Casimir bounds for a Heisenberg magnet on a graph of seven sites and nine bonds

Site i has spin sᵢ and spin vector Sᵢ (ħ = 1). Enclose the lowest eigenvalue E₀ of
  (a) H = S₁·S₂ + S₂·S₃ + S₂·S₄ + S₃·S₄ + S₃·S₅ + S₄·S₅ + S₄·S₆ + S₅·S₆ + S₆·S₇, with all spins 1/2
  (b) H = −S₁·S₂ − S₂·S₃ + 2S₂·S₄ − S₃·S₄ + 2S₃·S₅ − S₄·S₅ + 2S₄·S₆ − S₅·S₆ − S₆·S₇, with all spins 1/2

Bounds are rounded outwards (lower ones down, upper ones up). Percentages come from the rounded numbers as printed.

(a) Giving each term its own lowest eigenvalue, E₀ ≥ −27/4. Larger blocks can do better, and the addition of angular momenta solves some of them.

If the spins of two groups of sites add up to p ≥ q, the scalar product of their spin vectors is at least −q(p + 1). Allowing stars (a site with some of its neighbours), write H as the sum of the left sides in
  (1/2)S₁·S₂ ≥ −(1/2)·(1/2)·(3/2) = −3/8
  (1/2)S₆·S₇ ≥ −3/8
  (1/2)S₂·(S₁ + S₃ + S₄) ≥ −(1/2)·(1/2)·(5/2) = −5/8
  (1/2)S₃·(S₂ + S₄ + S₅) ≥ −5/8
  (1/2)S₄·(S₂ + S₃ + S₅ + S₆) ≥ −(1/2)·(1/2)·3 = −3/4
  (1/2)S₅·(S₃ + S₄ + S₆) ≥ −5/8
  (1/2)S₆·(S₄ + S₅ + S₇) ≥ −5/8
The shared terms add up: 1/2 + 1/2 = 1 for S₁·S₂, S₆·S₇, S₂·S₃, S₂·S₄, S₃·S₄, S₃·S₅, S₄·S₅, S₄·S₆, S₅·S₆. So E₀ ≥ −4.

Over all pairs of a group with total spin S, Σ Sᵢ·Sⱼ = [S(S+1) − Σ sᵢ(sᵢ+1)]/2. Allowing fully connected groups, write H as the sum of the left sides in
  S₂·(S₁ + S₃ + S₄) ≥ −(1/2)·(5/2) = −5/4
  S₆·(S₄ + S₅ + S₇) ≥ −5/4
  S₃·S₄ + S₃·S₅ + S₄·S₅ ≥ (3/4 − 3·(3/4))/2 = −3/4
So E₀ ≥ −13/4 = −3.25. Allowing bipartite blocks (two groups with every bond between them) gains nothing.

For an upper bound, take −3a + 4b − 2c + 2d, where a = (1,2)(3,4)(6,7), b = (1,2)(3,5)(4,6), c = (1,2)(3,7)(4,5), d = (2,3)(4,5)(6,7) are products of singlets (↑↓ − ↓↑)/√2, with the free spin up. Between two of them, Sᵢ·Sⱼ is −3/4 or 3/4 times the overlap if their bonds link i to j in an odd or even number of steps, and otherwise 0. So
  ⟨a|H|a⟩ = (3/4)(−1 − 1 − 1) = −9/4
  ⟨a|b⟩ = −1/4, ⟨a|H|b⟩ = (−3/16)(−1 − 1 − 1 + 1 − 1 − 1 − 1) = 15/16
  ⟨a|c⟩ = −1/4, ⟨a|H|c⟩ = (−3/16)(−1 − 1 + 1 − 1 − 1 + 1 − 1) = 9/16
  ⟨a|d⟩ = 1/4, ⟨a|H|d⟩ = (3/16)(−1 − 1 + 1 − 1 + 1 − 1 − 1) = −9/16
  ⟨b|H|b⟩ = (3/4)(−1 − 1 − 1) = −9/4
  ⟨b|c⟩ = 1/4, ⟨b|H|c⟩ = (3/16)(−1 + 1 − 1 − 1 − 1 + 1 + 1) = −3/16
  ⟨b|d⟩ = 1/8, ⟨b|H|d⟩ = (3/32)(−1 − 1 − 1 + 1 − 1 − 1 − 1 + 1 − 1) = −15/32
  ⟨c|H|c⟩ = (3/4)(−1 − 1) = −3/2
  ⟨c|d⟩ = −1/4, ⟨c|H|d⟩ = (−3/16)(−1 − 1 − 1 − 1) = 3/4
  ⟨d|H|d⟩ = (3/4)(−1 − 1 − 1) = −9/4
and ⟨H⟩ = [9·(−9/4) − 24·(15/16) + 12·(9/16) − 12·(−9/16) + 16·(−9/4) − 16·(−3/16) + 16·(−15/32) + 4·(−3/2) − 8·(3/4) + 4·(−9/4)]/[9 − 24·(−1/4) + 12·(−1/4) − 12·(1/4) + 16 − 16·(1/4) + 16·(1/8) + 4 − 8·(−1/4) + 4] = −11/4 = −2.75.

Hence −3.25 ≤ E₀ ≤ −2.75, a gap of 18% of the trial energy's depth below the spectrum's mean (at 0). Numerically (uncertified) E₀ ≈ −2.8566, so the lower bound has 79% of the slack.

(b) Term by term, E₀ ≥ −6.

Allowing stars, write H as the sum of the left sides in
  −S₁·S₂ ≥ −1/4
  −S₂·S₃ ≥ −1/4
  −S₃·S₄ ≥ −1/4
  −S₄·S₅ ≥ −1/4
  −S₅·S₆ ≥ −1/4
  −S₆·S₇ ≥ −1/4
  2S₃·S₅ ≥ −2·(1/2)·(3/2) = −3/2
  2S₄·(S₂ + S₆) ≥ −2·(1/2)·2 = −2
So E₀ ≥ −5. Allowing fully connected groups gains nothing. Allowing bipartite blocks gains nothing.

For an upper bound, take the state with
  S₄ and S₂ + S₆ (spin 1) coupled to spin 1/2 up, with scalar product −1 and ⟨S₂ᶻ⟩ = ⟨S₆ᶻ⟩ = 1/3, ⟨S₄ᶻ⟩ = −1/6
  the singlet S₃·S₅ = −3/4
  S₁ᶻ = S₇ᶻ = 1/2
In a group of sites at its largest spin p, Sᵢ acts as sᵢ/p times the group's spin, and an inner bond gives sᵢsⱼ. The moments follow from a rule: if spins p and q are coupled to total spin S with Sᶻ = S, the first has the mean z component [S(S+1) + p(p+1) − q(q+1)]/(2S + 2). A bond between separate factors of the state gives ⟨Sᵢᶻ⟩⟨Sⱼᶻ⟩. This gives ⟨H⟩ = −(1/2)·(1/3) + 2·(−1/2) + 2·(−3/4) + 2·(−1/2) − (1/3)·(1/2) = −23/6 ≤ −3.8333.

Hence −5 ≤ E₀ ≤ −3.8333, a gap of 30% of the trial energy's depth below the spectrum's mean (at 0). Numerically E₀ ≈ −3.9178, so the lower bound has 93% of the slack.